Consistent marginals for the spin-1 Heisenberg period-three chain

Each cell n ∈ ℤ has spins aₙ, bₙ and cₙ of length 1 (ħ = 1), and

H = Σₙ [aₙ·bₙ + 1.5 bₙ·cₙ + 0.5 cₙ·aₙ₊₁].

Bound the ground-state energy per cell, e, by requiring a cluster's density matrix to look translation invariant.

Gaps and percentages come from the printed, rounded numbers.

On the consecutive sites a₁, b₁, c₁, a₂, b₂, c₂ (written a₁…c₂), sharing each term equally among its copies gives

K = (1/2) (a₁·b₁ + a₂·b₂ + c₁·a₂) + (3/4) (b₁·c₁ + b₂·c₂),

whose translates add up to H. The lowest sectors of K begin at −4.4488 for total spin 0 (15 multiplets), −4.288 for 1 (36) and −3.750 for 2 (40). So e ≥ −4.4488 (bounds are verified and rounded outwards). Averaged over translations, the true state has the same reduced density matrix (marginal) on a₁b₁c₁ and a₂b₂c₂, and minimizing ⟨K⟩ under that condition raises the bound to −4.3851. To see what matters, each row below requires one more operator to have the same mean on all its copies in the cluster. Each was picked for its gain and simplicity, from up to 13 tried at that step.

operator | copies' means in the previous optimal density matrix | e ≥ | part of the full gain so far
aₙ·bₙ | −1.57, −1.10 | −4.3853 | 99.7%

The multipliers of these conditions add terms that cancel between translates. Rounded, they give the certificate

K′ = 0.25 a₁·b₁ + 0.75 a₂·b₂ + 0.75 b₁·c₁ + 0.75 b₂·c₂ + 0.5 c₁·a₂.

The lowest sectors of K′ begin at −4.38602 for total spin 0, −4.294 for 1 and −3.989 for 2. So e ≥ −4.3861. The last row's −4.3853 uses the multipliers before rounding, and the full −4.3851 uses all the conditions, in separate certificates.

Matrix-product states of bond dimension χ give e ≤ −4.112 (χ = 2), −4.226 (χ = 4), −4.293 (χ = 8) and −4.295 (χ = 16 to 32). The best product state found has −3.000, so the correlation energy is about 1.295. The table's three lower bounds impose no condition, equal means for the terms of H, and equal marginals. The gap from the third to −4.295 is given relative to the correlation energy.

best cluster tried of each length | states | no condition | terms of H | marginals | gap | time
a₁…a₂ | 81 | −4.5 | −4.5 | −4.5 | 16% | 0.5 s
a₁…b₂ | 243 | −4.488 | −4.386 | −4.3853 | 7.0% | 0.2 s
a₁…c₂ | 729 | −4.4488 | −4.3853 | −4.3851 | 7.0% | 0.3 s
a₁…a₃ | 2187 | −4.342 | −4.329 | −4.329 | 2.6% | 1 s
a₁…b₃ | 6561 | −4.457 | −4.329 | −4.325 | 2.3% | 7 s

Hence −4.325 ≤ e ≤ −4.295. The lower bound comes from the marginals on a₁…b₃, by a separate certificate that is not printed. On a₁…b₃, operators outside H close 12% of the gap left at −4.329.

uncertified mean | optimum on 6 spins | on 8 | trial state
aₙ·bₙ | −1.373 | −1.367 | −1.347
bₙ·cₙ | −1.585 | −1.568 | −1.573
cₙ·aₙ₊₁ | −1.268 | −1.211 | −1.180

The optimum has entropy under 0.01 bits on a₁…c₂ but 1.74 on a₁b₁c₁, a drop that no translation-invariant state can have. On a₁…b₃ the drop is 1.0 bits.

With coefficient g on O = cₙ·aₙ₊₁, equal marginals within a₁…b₃ and freshly optimized trial states with χ ≤ 16 give:

g | e ≥ | e ≤ | product state | gap | ⟨O⟩ at the optimum | in the trial state
0.25 | −4.038 | −4.017 | −2.750 | 1.7% | −1.075 | −1.026
0.5 | −4.325 | −4.295 | −3.000 | 2.3% | −1.211 | −1.180
0.75 | −4.640 | −4.603 | −3.250 | 2.7% | −1.304 | −1.275
1 | −4.975 | −4.930 | −3.500 | 3.1% | −1.372 | −1.341
1.5 | −5.685 | −5.626 | −4.000 | 3.6% | −1.448 | −1.438